Two strictly correlated electrons in a double dot

In continuous three-dimensional space, the density ρ is a sum of normalized Gaussians ∝ exp(−a|r − R|²) with centres R on the z axis: weight 1 with a = 1 at z = 0 and weight 1 with a = 1 at z = 3. At distance d the two electrons repel with 1/d. V is the least mean repulsion of any plan, a joint distribution of their positions with density ρ.

Bounds on V are rounded outwards (lower ones down, upper ones up). Percentages come from the printed numbers.

Let s be the distance from the z axis. Each electron has ⟨z⟩ = 1.5, a variance of 2.75 in z, and ⟨s²⟩ = 1.00. The mean d² is at most 4(2.75 + 1.00), which would need a fixed centre of mass. As 1/d is falling and convex in d², V ≥ 0.2581, which misses by 5.9% of V (in percentages, the best upper bound below stands for V). Independent electrons would repel by 0.565 (uncertified).

Putting them on opposite sides of the axis keeps ρ and maximizes d² = (z − z′)² + (s + s′)², which leaves a transport problem in the half-plane of (z, s). On a mesh, a plan that pairs cells gives an upper bound. A bilinear Kantorovich potential with u(r) + u(r′) ≤ 1/d everywhere gives V ≥ ∫ρu. Both allow for the curvature of 1/d, at most 2/d³, inside the cells, and for the density beyond the mesh.
cells | V ≥ | V ≤ | gap/V | time
18×6 | 0.2492 | 0.2769 | 10% | 0.2 s
30×10 | 0.2692 | 0.2752 | 2.2% | 0.5 s
48×16 | 0.27291 | 0.27456 | 0.60% | 2 s
72×24 | 0.27373 | 0.27435 | 0.23% | 20 s
108×36 | 0.273996 | 0.274257 | 0.095% | 210 s

Moving the dots, with their shapes fixed (72×24 cells):
centres | V ≥ | V ≤
0, 0.75 | 0.4234 | 0.4250
0, 1.5 | 0.3767 | 0.3780
0, 4.5 | 0.2023 | 0.2027

The rest is uncertified, from the finest mesh. For an electron at a given z, the table has the density per unit length, the mean number to its left, its partner's mean position and distance, u on and off the axis, and half the Hartree potential on the axis, which an independent partner would give. Only the potentials' slopes are comparable.
z | per length | number to the left | partner's z | distance | u, s = 0 | u, s = 0.9 | ½v_H
−1 | 0.21 | 0.08 | 2.4 | 3.7 | 0.089 | 0.077 | 0.55
−0.5 | 0.44 | 0.24 | 2.8 | 3.7 | 0.124 | 0.110 | 0.66
0 | 0.56 | 0.50 | 3.1 | 3.7 | 0.160 | 0.143 | 0.73
0.5 | 0.44 | 0.76 | 3.3 | 3.6 | 0.196 | 0.174 | 0.72
1 | 0.22 | 0.92 | 3.4 | 3.6 | 0.230 | 0.202 | 0.67
1.5 | 0.12 | 1.00 | 1.4 | 3.6 | 0.262 | 0.222 | 0.64
2 | 0.22 | 1.08 | −0.4 | 3.6 | 0.230 | 0.202 | 0.67
2.5 | 0.44 | 1.24 | −0.3 | 3.6 | 0.195 | 0.174 | 0.72
3 | 0.56 | 1.50 | −0.1 | 3.7 | 0.160 | 0.142 | 0.73
3.5 | 0.44 | 1.76 | 0.2 | 3.7 | 0.124 | 0.110 | 0.66
4 | 0.21 | 1.92 | 0.6 | 3.7 | 0.089 | 0.076 | 0.55

The plan has a correlation coefficient of −0.74 along the axis and −0.87 across it. Its mean d² is 13.343, against the limit of 15.0, and d has mean 3.6509 and spread 0.12. With 1.00 electrons below z = 1.5, both lie on one side of it with probability 0.0005; the least possible is 0, and independence gives 0.50.